Power iteration with two-sided bounds for two electrons on a graph of six sites and nine bonds

The bonds ⟨ij⟩ are 1–2, 1–3, 2–4, 2–5, 2–6, 3–4, 3–5, 3–6, 5–6. An up and a down electron hop with amplitude −t, and have energy U on the same site and V on bonded sites. Enclose the lowest eigenvalue E₀ for
  (a) t = 1; U = 6; V = −2
  (b) t = 1 on 2–5, 2–6, 3–5, 3–6 and 2 elsewhere; U = 2; V = −4
  (c) t = 3 on 1–2, 1–3, 2–4, 3–4 and 1 elsewhere; U = −8; V = −2

Bounds are rounded outwards (lower ones down, upper ones up). Percentages come from the rounded numbers as printed.

(a) Let ψ depend on the particles' sites, in the order named. No off-diagonal element is positive, so by Perron–Frobenius some ground state is nonnegative and has every symmetry. Up to the site permutations (1 4), (2 3) and (5 6), and exchanging the electrons, the amplitudes (with their weights) are ψ₁ on [1,1] (2), ψ₂ on [1,2] (8), ψ₃ on [1,4] (2), ψ₄ on [1,5] (8), ψ₅ on [2,2] (2), ψ₆ on [2,3] (2), ψ₇ on [2,5] (8), ψ₈ on [5,5] (2), ψ₉ on [5,6] (2). The weight w counts the configurations that share an amplitude. H is symmetric for the squared norm Σ wψ², and ⟨H⟩ = Σ wψ(Hψ)/Σ wψ². On the amplitudes, H acts as
  (Hψ)₁ = 6ψ₁ − 4ψ₂
  (Hψ)₂ = −ψ₁ − 2ψ₂ − ψ₃ − 2ψ₄ − ψ₅ − ψ₆
  (Hψ)₃ = −4ψ₂
  (Hψ)₄ = −2ψ₂ − ψ₄ − 2ψ₇
  (Hψ)₅ = −4ψ₂ + 6ψ₅ − 4ψ₇
  (Hψ)₆ = −4ψ₂ − 4ψ₇
  (Hψ)₇ = −2ψ₄ − ψ₅ − ψ₆ − 3ψ₇ − ψ₈ − ψ₉
  (Hψ)₈ = −4ψ₇ + 6ψ₈ − 2ψ₉
  (Hψ)₉ = −4ψ₇ − 2ψ₈ − 2ψ₉

For any positive ψ, E₀ lies between the least and the greatest ratio Hψ/ψ (Collatz–Wielandt), taken entry by entry. A well-chosen constant minus H amplifies the ground state. Apply 7 − H repeatedly, removing common factors. Each row gives valid bounds, rounded outwards, with the first entry that sets each, and the best are kept:
ψ | Hψ | least ratio | greatest ratio
(1, 1, 1, 1, 1, 1, 1, 1, 1) | (2, −8, −4, −5, −2, −8, −9, 0, −8) | −9.0000 (ψ₇) | 2.0000 (ψ₁)
(5, 15, 11, 12, 9, 15, 16, 7, 15) | (−30, −94, −60, −74, −70, −124, −118, −52, −108) | −8.2667 (ψ₆) | −5.4545 (ψ₃)
(65, 199, 137, 158, 133, 229, 230, 101, 213) | (−406, −1278, −796, −1016, −918, −1716, −1682, −740, −1548) | −7.4935 (ψ₆) | −5.8102 (ψ₃)
The last ψ has ⟨H⟩ = −8523608/1237108 ≤ −6.8899.

Hence −7.4935 ≤ E₀ ≤ −6.8899, a gap of 12% of the trial energy's depth below the best unsymmetrized configuration (at −2). Numerically (uncertified) E₀ ≈ −6.9631, so the lower bound has 88% of the slack.

(b) Now
  (Hψ)₁ = 2ψ₁ − 8ψ₂
  (Hψ)₂ = −2ψ₁ − 4ψ₂ − 2ψ₃ − 2ψ₄ − 2ψ₅ − 2ψ₆
  (Hψ)₃ = −8ψ₂
  (Hψ)₄ = −2ψ₂ − 2ψ₄ − 4ψ₇
  (Hψ)₅ = −8ψ₂ + 2ψ₅ − 4ψ₇
  (Hψ)₆ = −8ψ₂ − 4ψ₇
  (Hψ)₇ = −4ψ₄ − ψ₅ − ψ₆ − 6ψ₇ − ψ₈ − ψ₉
  (Hψ)₈ = −4ψ₇ + 2ψ₈ − 4ψ₉
  (Hψ)₉ = −4ψ₇ − 4ψ₈ − 4ψ₉

Apply 4 − H repeatedly:
ψ | Hψ | least ratio | greatest ratio
(1, 1, 1, 1, 1, 1, 1, 1, 1) | (−6, −14, −8, −8, −10, −12, −14, −6, −12) | −14.0000 (ψ₂) | −6.0000 (ψ₁)
(5, 9, 6, 6, 7, 8, 9, 5, 8) | (−62, −100, −72, −66, −94, −108, −106, −58, −88) | −13.5000 (ψ₆) | −11.0000 (ψ₄)
(41, 68, 48, 45, 61, 70, 71, 39, 60) | (−462, −802, −544, −510, −706, −828, −836, −446, −680) | −11.8286 (ψ₆) | −11.2682 (ψ₁)
(313, 537, 368, 345, 475, 554, 560, 301, 460) | (−3670, −6258, −4296, −4004, −5586, −6536, −6530, −3478, −5284) | −11.7979 (ψ₆) | −11.4869 (ψ₉)
The last ψ has ⟨H⟩ = −92152708/7904222 ≤ −11.6586.

Hence −11.7979 ≤ E₀ ≤ −11.6586, a gap of 1.8% of the trial energy's depth below the best unsymmetrized configuration (at −4). Numerically E₀ ≈ −11.6593, so the lower bound has over 99% of the slack.

(c) Now
  (Hψ)₁ = −8ψ₁ − 12ψ₂
  (Hψ)₂ = −3ψ₁ − 2ψ₂ − 3ψ₃ − 2ψ₄ − 3ψ₅ − 3ψ₆
  (Hψ)₃ = −12ψ₂
  (Hψ)₄ = −2ψ₂ − ψ₄ − 6ψ₇
  (Hψ)₅ = −12ψ₂ − 8ψ₅ − 4ψ₇
  (Hψ)₆ = −12ψ₂ − 4ψ₇
  (Hψ)₇ = −6ψ₄ − ψ₅ − ψ₆ − 3ψ₇ − ψ₈ − ψ₉
  (Hψ)₈ = −4ψ₇ − 8ψ₈ − 2ψ₉
  (Hψ)₉ = −4ψ₇ − 2ψ₈ − 2ψ₉

Apply −3 − H repeatedly:
ψ | Hψ | least ratio | greatest ratio
(1, 1, 1, 1, 1, 1, 1, 1, 1) | (−20, −16, −12, −9, −24, −16, −13, −14, −8) | −24.0000 (ψ₅) | −8.0000 (ψ₉)
(17, 13, 9, 6, 21, 13, 10, 11, 5) | (−292, −218, −156, −92, −364, −196, −116, −138, −72) | −17.3334 (ψ₃) | −11.6000 (ψ₇)
(241, 179, 129, 74, 301, 157, 86, 105, 57) | (−4076, −2990, −2148, −948, −4900, −2492, −1322, −1298, −668) | −16.9129 (ψ₁) | −11.7192 (ψ₉)
The last ψ has ⟨H⟩ = −12352268/767796 ≤ −16.0879.

Hence −16.9129 ≤ E₀ ≤ −16.0879, a gap of 10% of the trial energy's depth below the best unsymmetrized configuration (at −8). Numerically E₀ ≈ −16.3001, so the lower bound has 74% of the slack.